Anticommutation bounds for Ising bonds with mixed axes in a field on a 10-site fragment of the face-centred cubic lattice

With Pauli matrices X, Y, Z on 10 sites, H is the sum of
3XᵢXⱼ on i–j = 1–3, 2–3, 3–6, 5–6, 5–8, 8–9, 8–10
2ZᵢZⱼ on i–j = 1–2, 3–5, 3–7, 4–5, 4–8, 6–7, 6–8, 9–10
−2Zᵢ on every site
Bound its lowest eigenvalue E₀.

Bounds, including those on the stars' eigenvalues, are rounded outwards (lower ones down, upper ones up). Percentages come from the printed bounds.

The 25 terms alone give E₀ ≥ −7×3 − 18×2 = −57. If strings P anticommute in pairs, (Σ cP)² = Σ c². Split H into such groups, and add up their minima:
  3X₁X₃ − 2Z₁ ≥ −√13
  3X₂X₃ − 2Z₂ ≥ −√13
  3X₃X₆ − 2Z₃ ≥ −√13
  3X₅X₆ − 2Z₆ ≥ −√13
  3X₅X₈ − 2Z₈ ≥ −√13
  3X₈X₉ − 2Z₉ ≥ −√13
  3X₈X₁₀ − 2Z₁₀ ≥ −√13
  the 11 terms left, one by one, ≥ −22
So E₀ ≥ −7×√13 − 11×2 ≥ −47.239.

Halving some terms between two groups does better:
  1.5X₁X₃ + 2Z₁Z₂ ≥ −2.5
  1.5X₁X₃ + 2Z₃Z₇ ≥ −2.5
  1.5X₂X₃ − 2Z₂ ≥ −2.5
  1.5X₂X₃ − 2Z₃ ≥ −2.5
  1.5X₃X₆ + 2Z₃Z₅ ≥ −2.5
  1.5X₃X₆ + 2Z₆Z₇ ≥ −2.5
  1.5X₅X₆ − 2Z₅ ≥ −2.5
  1.5X₅X₆ − 2Z₆ ≥ −2.5
  1.5X₅X₈ + 2Z₄Z₅ ≥ −2.5
  1.5X₅X₈ + 2Z₄Z₈ ≥ −2.5
  1.5X₈X₉ + 2Z₉Z₁₀ ≥ −2.5
  1.5X₈X₉ − 2Z₈ ≥ −2.5
  1.5X₈X₁₀ + 2Z₆Z₈ ≥ −2.5
  1.5X₈X₁₀ − 2Z₁₀ ≥ −2.5
  the 4 terms left, one by one, ≥ −8
So E₀ ≥ −14×2.5 − 4×2 ≥ −43.000.

Or split H into stars, each with the field on a site and half of each of its bonds. Their lowest eigenvalues are at least −3.355 for {1,2,9,10}, −6.021 for {3,8}, −4 for {4,7} and −5.001 for {5,6}, so E₀ ≥ −43.464.

From above, take a stabilizer state with Z₄ = Z₇ = +1 and X₁X₃ = X₂X₃ = X₃X₆ = X₅X₆ = X₅X₈ = X₈X₉ = X₈X₁₀ = −1. The other 16 terms average 0, as each anticommutes with one of these (Z₁Z₂ with X₁X₃, Z₃Z₅ with X₁X₃, Z₃Z₇ with X₁X₃, Z₄Z₅ with X₅X₆, Z₄Z₈ with X₅X₈, Z₆Z₇ with X₃X₆, Z₆Z₈ with X₃X₆, Z₉Z₁₀ with X₈X₉, …). So E₀ ≤ −7×3 − 2×2 = −25.

Diagonalization certifies −27.26965 ≤ E₀ ≤ −27.26964. Relative to that upper bound, the groups are 58% off, the stars 59% and the stabilizer state 8.3%. A moment bound minimizes ⟨H⟩ requiring only ⟨O†O⟩ ≥ 0, for O in the span of 1 and:
  the 30 single Paulis (41 moments after symmetry): E₀ ≥ −39.382, 44% off
  the 25 terms, knowing only which anticommute (Lovász): E₀ ≥ −42.276, 55% off
  the terms, with their true products (93 moments): E₀ ≥ −28.749, 5.4% off
  + all strings on a site or bond (440 moments, 0.4 s): E₀ ≥ −27.346, 0.28% off
  + products of touching terms (562 moments, 1 s): E₀ ≥ −27.281, 0.042% off
  + products of any two terms (1567 moments, 12 s): E₀ ≥ −27.2697, <0.001% off

Uncertified means of each type of term:
term | Lovász | last relaxation | a ground state
XX | −0.549 | −0.934 | −0.934
ZZ | −0.836 | −0.062 | −0.062
Z | 0.869 | 0.334 | 0.334